Bose–Hubbard model on the breathing kagome lattice at fixed chemical potential: moment bootstrap

Each site of the infinite breathing kagome lattice (up and down triangles share corners) holds any number of bosons, n = b†b. A site has 2 up bonds and 2 down bonds.
H = −Σ_up (b_i†b_j + h.c.) − ½ Σ_down (b_i†b_j + h.c.) + 10 Σ n_i(n_i − 1) − 8 Σ n_i.
Bound e, the lowest energy per site over all particle numbers.

Bounds and proved ranges are rounded outwards (lower ends down, upper ends up). Gaps come from the rounded bounds.

For a first lower bound, dropping (b_i − b_j)†(b_i − b_j) ≥ 0 from every bond leaves 10n(n − 1) − 11n on each site. For n = 0, 1, 2, … this convex function starts 0, −11, −2, 27, so e ≥ −11.

Trial states give the upper bounds −8 from mean-field theory, which has n = 1; −8.227 from a product of clusters of 3 sites. A pair gas starts from n = 1 everywhere, with energy −8. Exciting a bond to the normalized first-order correction to its two sites costs Δ = 20, with matrix element τ = 2 and 1 on up and down bonds. Let ψ be the square root of a distribution that excites disjoint bonds with weight y² each, y = 0.096 and 0.048. As ψ ≥ 0 and no off-diagonal element of H is positive, other hops can be dropped, and a bond that is excited with probability w adds at most w(Δ − 2τ/y). The monomer–dimer recursion gives w ≥ 0.008889 and 0.002207. With 1 and 1 bonds per site that adds at most −0.240, so e ≤ −8.240.

The bootstrap works with the moments of a large periodic lattice's ground state, which stays a ground state when averaged over the space group, complex conjugation and the global phase. Let 1 be a neighbour of site 0 across an up bond and 2 be a neighbour across a down bond, and average over the choices. Then
e = −8⟨n⟩ + 10⟨b†²b²⟩ − 2⟨b₀†b₁⟩ − ⟨b₀†b₂⟩.
Minimizing this under constraints that the ground state obeys gives a lower bound. For any operators O, the matrix ⟨O†O′⟩ is positive (positivity), and ⟨[H, O]⟩ = 0 (stationarity). As no O can lower the energy, the matrix G(O, O′) = ½⟨O†[H, O′] + O′†[H, O]⟩ is positive too (stability). For example,
G(b, b) = 8⟨n⟩ − 20⟨b†²b²⟩ + 2⟨b₀†b₁⟩ + ⟨b₀†b₂⟩
G(b†, b†) = −8 + 32⟨n⟩ + 20⟨b†²b²⟩ − 2⟨b₀†b₁⟩ − ⟨b₀†b₂⟩
G(n, n) = 2⟨b₀†b₁⟩ + ⟨b₀†b₂⟩
G(b², b²) = −4⟨b†²b²⟩ − 40⟨b†³b³⟩ + 4⟨b₀†²b₀b₁⟩ + 2⟨b₀†²b₀b₂⟩
G(b†b², b†b²) = −12⟨b†²b²⟩ − 52⟨b†³b³⟩ − 20⟨b†⁴b⁴⟩ + 4⟨b₀†²b₀b₁⟩ + 2⟨b₀†²b₀b₂⟩ + 2⟨b₀†³b₀²b₁⟩ + ⟨b₀†³b₀²b₂⟩
G(b†², b†²) = 8 + 256⟨n⟩ + 244⟨b†²b²⟩ + 40⟨b†³b³⟩ − 8⟨b₀†b₁⟩ − 4⟨b₀†b₂⟩ − 4⟨b₀†²b₀b₁⟩ − 2⟨b₀†²b₀b₂⟩
G(b, b†b²) = −12⟨b†²b²⟩ − 20⟨b†³b³⟩ + 2⟨b₀†²b₀b₁⟩ + ⟨b₀†²b₀b₂⟩

The first rung is positivity for the operators 1, b₀², b₀³, and b, b† and n on site 0 and its 4 neighbours. Later rungs add stationarity and stability, which grow with the moments in use, and these groups of operators with their adjoints (not counting any that the first rung has):
hops (8 operators): b_i†b_j, n_j on bonds at site 0
far (44 operators): b within three steps
two-step (28 operators): b_i†b_k for two-step paths that contain site 0, other than the hops
cubics (42 operators): b_i, n_i b_i, n_i b_j, b_i†b_j² on the hops' bonds
pairs (17 operators): b_i², b_i b_j there
quartics (25 operators): b_i†²b_i², b_i†²b_i b_j, n_i n_j there
integers: ⟨O†(n₀ − m)(n₀ − m − 1)O′⟩ is positive, for m = 0…3 and O of degree 2 or less
Each dual certificate is checked in interval arithmetic. Its residual is controlled by a priori bounds ⟨b†ᵏbᵏ⟩ ≤ 1.6, 0.86, 0.22, 0.097, … for k = 1, 2, …, which follow from G(bᵏ, bᵏ) ≥ 0.

Each row keeps the earlier constraints. Where there was a choice, the first column shows the gap that each candidate would leave, and the best was taken. Gaps to −8.240 are relative to the size of the best trial state's retained hopping energy, which is 0.462.
gap if added | added | moments | largest matrix | e ≥ | gap | seconds (other candidates excluded)
– | first rung | 11 | 6 | −11.026 | 603% | 0.02
– | stationarity and stability | 22 | 6 | −11.026 | 603% | 0.02
hops 65%, far 603%, two-step 178%, cubics 56%, pairs 603%, quartics 493%, integers 597% | cubics | 108 | 26 | −8.498 | 56% | 0.05
hops 35%, far 47%, two-step 48%, pairs 52%, quartics 34%, integers 31% | integers | 182 | 26 | −8.383 | 31% | 0.1
hops 29%, far 16%, two-step 30%, pairs 31%, quartics 31% | far | 400 | 48 | −8.314 | 16% | 0.4
hops 15%, two-step 16%, pairs 16%, quartics 16% | hops | 438 | 48 | −8.310 | 15% | 0.9
two-step 14%, pairs 15%*, quartics 13% | quartics | 1480 | 48 | −8.300 | 13% | 7
two-step 12%, pairs 13% | two-step | 1563 | 67 | −8.294 | 12% | 9
– | pairs | 1563 | 67 | −8.294 | 12% | 8
The last rung has 215 stationarity equations. Its gap is 44% without stability, 17% without cubics, 16% without far, 14%* without quartics, 14% without hops, 13% without two-step and still 12% without any one of stationarity, integers or pairs. An asterisk means that the solver stalled short of the optimum, and the entry is the best that was certified with those constraints or some of them.

Some optimal moments of the first and last rungs follow. They are uncertified, and quantities at an optimum use their unrounded values. Extremizing a moment on the last rung, with the energy held below the best trial state's, proves a range for it. A dash marks a first-rung moment that isn't in e, or a range that wasn't calculated.
moment | first rung | last rung | proved range
⟨n⟩ | 1.050 | 1.000 | 0.983 to 1.004
⟨b†²b²⟩ | 0.053 | 0.036 | 0.026 to 0.045
⟨b₀†b₁⟩ | 1.050 | 0.255 | 0.218 to 0.289
⟨b₀†b₂⟩ | 1.050 | 0.139 | –
⟨n₀n₁⟩ | – | 0.987 | –
⟨b†³b³⟩ | – | 0.0003 | –
At the last optimum, G(b, b†b²)² ≤ G(b, b) G(b†b², b†b²) reads 0.0939² ≤ 7.94 × 0.241. The bounds leave open whether the density is exactly 1. Maximizing e under the same constraints, with no trial state, gives e ≤ −8.041. In all, −8.294 ≤ e ≤ −8.240. Fitted to the last rung's moments, the operator A ≈ b₀ + 17.3n₀b₀ − 1.42 Σ_up b_j − 0.82 Σ_down b_j − 0.24n₀ Σ_up b_j − 0.039n₀ Σ_down b_j − 1.87 Σ_up n_j b_j − 0.59 Σ_down n_j b_j has ⟨A†A⟩ = 0.011 before rounding, against 1.0 for its first term alone, so its square is a nearly tight constraint.

With stationarity, stability, cubics, integers and far added, at other chemical potentials:
coefficient of Σ n | e ≥ | trial state's e | ⟨n⟩
2 | −0.198 | −0.131 | 0.14 to 0.39
−3 | −3.37 | −3.24 | 0.76 to 1.01
−13 | −13.37 | −13.24 | 0.99 to 1.18
−18 | −19.83 | −19.20 | 1.17 to 1.70